Completing the square for Li₂H₆¹¹⁺ as a hexagonal bipyramid

Nuclei 1–6 (charge 1) are at height z = 0, 0.5 from the z axis, at azimuths 0°, 60°, …, 300°; nucleus 7 (charge 3) is at (0,0,0.4); nucleus 8 (charge 3) is at (0,0,−0.4). They are held fixed. An electron in ℝ³, at distances r₁, …, r₈ from them, has H = −½Δ − 1/r₁ − … − 1/r₆ − 3/r₇ − 3/r₈ in atomic units. We bound its ground energy E from below by an inequality that holds point by point.

Bounds are rounded outwards (lower ones down, upper ones up). Gaps, and the percentages of them closed, come from the printed numbers.

For any real vector field F, ‖∇ψ + Fψ‖² ≥ 0 shows that E is at least the infimum of W = V + ½div F − ½|F|², V being H's potential. With unit vectors uᵢ pointing away from the nuclei, div uᵢ = 2/rᵢ. So F = u₁ + u₂ + u₃ + u₄ + u₅ + u₆ + 3u₇ + 3u₈ cancels V exactly, but reaches |F| = 12 far away and proves only E ≥ −72.

The point group D₆h makes the sites within {1–6} and {7,8} equivalent. The distances are
site | to 1 | to 2 | to 3 | to 4 | to 5 | to 6 | to 7 | to 8
1 | 0 | 0.5 | 0.866 | 1 | 0.866 | 0.5 | 0.640 | 0.640
7 | 0.640 | 0.640 | 0.640 | 0.640 | 0.640 | 0.640 | 0 | 0.8

Keep those cusps but let F = Σ fᵢuᵢ weaken with tᵢ = rᵢ/(rᵢ + 0.6). Then V + ½div F = Σ [(fᵢ − Zᵢ)/rᵢ + ½uᵢ·∇fᵢ], Zᵢ being the charges. Tuning the coefficients, and then searching among round ones nearby, gives
f₁ = 1 − 2.9t₁ − 4.5t₁² + 0.4t₁(t₂+t₆) + 1.1t₁(t₃+t₅) − 0.6t₁t₄ + 1.3t₁(t₇+t₈),
f₇ = 3 − 1.1t₇ − 1.6t₇² + t₇(t₁+t₂+t₃+t₄+t₅+t₆) + 0.8t₇t₈,
and the others by symmetry. Far away every t is 1, so Σ fᵢ = 6×(−1.4) + 2×7.1 = 5.8 and W = −16.82. At some nearer points, in floating point, with W from the two rounded columns before it:
point | all tᵢ | all fᵢ | V + ½div F | ½F² | W
centroid | 0.45 0.45 0.45 0.45 0.45 0.45 0.40 0.40 | −0.28 −0.28 −0.28 −0.28 −0.28 −0.28 3.52 3.52 | −19.827 | 0.000 | −19.827
midway 1–2 | 0.29 0.29 0.52 0.60 0.60 0.52 0.50 0.50 | 0.49 0.49 −0.54 −0.88 −0.88 −0.54 3.66 3.66 | −15.153 | 4.416 | −19.569
midway 1–7 | 0.35 0.44 0.54 0.56 0.54 0.44 0.35 0.52 | 0.25 −0.16 −0.64 −0.76 −0.64 −0.16 3.57 3.63 | −16.810 | 2.857 | −19.667
midway 1–3 | 0.42 0.29 0.42 0.52 0.56 0.52 0.44 0.44 | −0.07 0.43 −0.07 −0.61 −0.72 −0.61 3.57 3.57 | −18.285 | 1.447 | −19.732
0.6 beyond 1, seen from the centroid | 0.50 0.61 0.70 0.73 0.70 0.61 0.66 0.66 | 0.08 −0.48 −1.00 −1.07 −1.00 −0.48 4.48 4.48 | −6.762 | 10.881 | −17.643
At a nucleus W stays finite, but can depend on the direction of approach: −17.30 ± 1.49 at 1 and −19.02 ± 0.81 at 7. The lowest value that a search finds is −19.952, at the distances 0.65, 0.53, 0.36, 0.36, 0.53, 0.65, 0.43, 0.43 from the nuclei. Points prove nothing between them, so interval arithmetic covers space, up to symmetry, with about 40000 boxes, and proves W ≥ −19.96 in all of them and beyond. Hence E ≥ −19.96.

W is concave in the coefficients, so tuning them is a convex problem. The proved floors below come from unrounded coefficients, tuned with a penalty on their size and a margin far away to spare boxes; the last column is the optimum without those, on sample points and uncertified. If ten million boxes give no proof, the penalty is raised, and the table counts only the last try. Gaps are measured from the top of −19.5120 ≤ E ≤ −19.5070, which 20 Sturmian shells give in 2.4 s.
terms in fᵢ | coefficients | E ≥ | gap/(−E) | boxes | time | optimum
tᵢ | 2 | −26.4 | 35% | 1000 | 0.3 s | −26.2
up to tᵢ² | 4 | −25.6 | 31% | 2000 | 0.2 s | −25.4
up to tᵢ⁴ | 8 | −21.1 | 8.2% | 1000000 | 2.7 s | −21.0
up to tᵢ², tᵢtⱼ | 10 | −19.85 | 1.8% | 500000 | 4.0 s | −19.81
up to tᵢ³, tᵢtⱼ | 12 | −19.62 | 0.58% | 2000000 | 10 s | −19.61
up to tᵢ⁴, tᵢtⱼ, tᵢ²tⱼ, tᵢtⱼ² | 26 | −19.594 | 0.45% | 2000000 | 19 s | −19.520

From the optimum −25.4, two more powers of tᵢ close 75% of the gap, and the products tᵢtⱼ instead close 95%. Leaving out one product and its symmetric partners lowers the optimum −19.81 to −19.90 for t₇t₈ (0.8 apart), −19.89 for t₁t₃ (0.866 apart) and −19.89 for t₁t₄ (1 apart), but widens the fourth row's optimal gap by under a fifth for t₁t₂ (0.5 apart) or t₁t₇ (0.640 apart).